Exactly solvable pieces for the spin-3/2 Heisenberg model on the checkerboard lattice, J = (1, 1/2)

Spins 3/2 sit on the infinite checkerboard lattice (a square lattice with both diagonals in every other square). Its 2D cell has two sites (A1, A2), and A2(1,0) is A2 shifted by (1,0) cells. Each cell's six bonds form two symmetry classes:
class 1, J₁ = 1: A1–A2, A1–A2(1,0), A1–A2(0,1), A1–A2(1,1) (making a connected net)
class 2, J₂ = 1/2: A1–A1(0,1), A2–A2(1,0) (making chains)
H = Σ J Sᵢ·Sⱼ counts each bond once, with ħ = 1. Bound the ground-state energy per site, e.

Decimal bounds are rounded outwards (lower ones down, upper ones up). Gaps and percentages come from the printed numbers.

Let cₖ be the mean of ⟨S·S⟩ over class k. The classes have 2 and 1 bonds per site, so e = 2c₁ + (1/2)c₂. An operator inequality on a small piece, averaged over its symmetry copies, constrains c₁ and c₂ in any state. Minimizing e under such constraints gives a lower bound. A piece's sites are numbered as listed, and a sum of spins shares its letter with its quantum number.

Single bonds allow −15/4 ≤ c₁, c₂ ≤ 9/4, so e ≥ −75/8, with the optimum c = (−15/4, −15/4).

Stars.
(a) On the four-arm star {A1, A2, A2(1,0), A2(0,1), A2(1,1)}, K = S₂+S₃+S₄+S₅ and T = S₁+K give S₁·K = (1/2)T(T+1) − (1/2)K(K+1) − 15/8, with minimum −21/2 at (K, T) = (6, 9/2) (next −9 at (5, 7/2), then −15/2 at (4, 5/2)). Its four bonds of class 1 give 4c₁ ≥ −21/2, which the last optimum's −15 violates.
(b) On the six-arm star {A1, A2, A1(0,1), A1(0,−1), A2(1,0), A2(0,1), A2(1,1)}, K = S₂+…+S₇ and T = S₁+K give S₁·K = (1/2)T(T+1) − (1/2)K(K+1) − 15/8, with minimum −15 at (K, T) = (9, 15/2) (next −27/2 at (8, 13/2), then −12 at (7, 11/2)). Its bonds 1–2, 1–5, 1–6, 1–7 (class 1) and 1–3, 1–4 (class 2) give 4c₁ + 2c₂ ≥ −15, which the last optimum's −45/2 violates.
By (a) and (b), e = (1/4)(4c₁) + (1/4)(4c₁ + 2c₂) ≥ −21/8 − 15/4 = −51/8, now at c = (−21/8, −9/4).

Simplices.
(c) On the tetrahedron {A1, A2, A1(0,−1), A2(1,0)}, T = S₁+S₂+S₃+S₄ gives S₁·S₂ + S₁·S₃ + S₁·S₄ + S₂·S₃ + S₂·S₄ + S₃·S₄ = (1/2)T(T+1) − 15/2, with minimum −15/2 at T = 0 (next −13/2 at 1, then −9/2 at 2). Its bonds 1–2, 1–4, 2–3, 3–4 (class 1) and 1–3, 2–4 (class 2) give 4c₁ + 2c₂ ≥ −15/2, which the last optimum's −15 violates.
By (a) and (c), e = (1/4)(4c₁) + (1/4)(4c₁ + 2c₂) ≥ −21/8 − 15/8 = −9/2, now at c = (−21/8, 3/2).

Complete multipartite pieces.
(d) On the square {A1, A2, A1(0,−1), A2(1,0)} (opposite corners first), K = S₁+S₂, L = S₃+S₄ and T = K+L give K·L = (1/2)T(T+1) − (1/2)L(L+1) − (1/2)K(K+1), with minimum −12 at (K, L, T) = (3, 3, 0) (next −11 at (3, 3, 1)). Its bonds 1–4, 2–3 (class 1) and 1–3, 2–4 (class 2) give 2c₁ + 2c₂ ≥ −12, which the last optimum's −9/4 satisfies.
They gain nothing, as c = (−21/8, 3/2) still satisfies both inequalities kept for these pieces. The other is 4c₁ ≥ −12, from equal weights on the square {A1, A1(1,0), A2(1,0), A2(1,1)} (opposite corners first).

Pieces with weighted inner bonds.
(e) On the bow tie {A1, A2, A2(1,0), A2(0,1), A2(1,1)}, K = S₂+S₃, L = S₄+S₅, M = K+L and T = S₁+M give 2S₁·M + S₄·S₅ + S₂·S₃ = T(T+1) − M(M+1) + (1/2)L(L+1) + (1/2)K(K+1) − 45/4, with minimum −33/2 at (K, L, M, T) = (2, 2, 4, 5/2), (2, 3, 5, 7/2) and (3, 3, 6, 9/2) (next −31/2 at (1, 2, 3, 3/2) and (1, 3, 4, 5/2)), up to swapping like groups of sites. Its bonds 1–2, 1–3, 1–4, 1–5 (class 1) and 2–3, 4–5 (class 2), counted with their weights, give 8c₁ + 2c₂ ≥ −33/2, which the last optimum's −18 violates.
By (e), e = (1/4)(8c₁ + 2c₂) ≥ −33/8, now at c = (−159/64, 27/16).

Trial states give upper bounds.
Put A2 down and A1 up in every cell. Then 4 of 4 and 0 of 2 bonds are antiparallel, so c = (−9/4, 9/4) and e ≤ −27/8 = −3.375.
On each antiparallel bond, with i up and j down, now apply exp(−2iθ SˣᵢSʸⱼ), and write s = sin θ, u = cos θ. These gates commute, and a partner of spin S shortens a site's mean spin by u^(2S). Summing 2S over a site's partners gives m = 12. With g = uᵐ⁻¹, a gated bond's ⟨S·S⟩ is multiplied by gᵢgⱼ + s(gᵢ + gⱼ), and any other's by u^(2S) for each partner that its ends don't share:
  c₁ = −(9/4)u²² − (9/2)su¹¹
  c₂ = (9/4)u¹²
At s = 0.1, c ≈ (−2.4403, 2.1183) and e ≤ −3.8214.
Or isolate the square {A1, A1(1,0), A2(1,0), A2(1,1)}, repeated by (1,1) and (1,−1). Rotation-averaged ground states make all other bonds vanish. On {A1, A1(1,0), A2(1,0), A2(1,1)}, the levels are those of (d). So e ≤ (−12)/4 = −3.

Each row keeps the pieces above it, except in the last column. Gaps run from the exact fractions above to the −3.8214 of the gated state, relative to its magnitude.
pieces added | inequalities kept for these pieces (the strongest for each left side) | e ≥ | gap | e ≥ from these and single bonds
single bonds | 4 | −9.3750 | 145% | −9.3750
stars | 6 | −6.3750 | 67% | −6.3750
simplices | 1 | −4.5000 | 18% | −4.8750
complete multipartite pieces | 2 | −4.5000 | 18% | −7.5000
pieces with weighted inner bonds | 85 | −4.1250 | 7.9% | −4.1250
The last column also rests on:
  for simplices, e = (1/2)(−c₂) + (1/2)(4c₁ + 2c₂) ≥ −9/8 − 15/4 = −39/8
  for complete multipartite pieces, e = (1/4)(2c₁ + 2c₂) + (3/8)(4c₁) ≥ −3 − 9/2 = −15/2
Of the inequalities kept in all rows together, 88 aren't printed above, as no bound in the table needs them.

So −4.1250 ≤ e ≤ −3.8214. With e ≤ −3.8214, single bonds and the lettered inequalities force −2.625 ≤ c₁ ≤ −1.946; c₂ ≥ 0.142.

Varying J₂ alone also uses:
  2c₂ ≥ −6, from equal weights on the two-arm star {A1, A1(0,1), A1(0,−1)}
  32c₁ + 16c₂ ≥ −105/2, from weights 5 (1–2, 1–3, 1–4, 1–5, 1–6, 1–7) and 3 (2–3, 2–4, 3–4, 5–6, 5–7, 6–7) on the 7-site piece {A1, A2, A1(0,−1), A2(1,0), A1(0,1), A2(0,1), A2(1,1)}
The bound is then a broken line:
J₂ | optimal c | e ≥
0 to 1/2 | (−21/8, 9/4) | −21/4 + (9/4)J₂
1/2 to 1 | (−159/64, 27/16) | −159/32 + (27/16)J₂
1 to 2 | (−9/64, −3) | −9/32 − 3J₂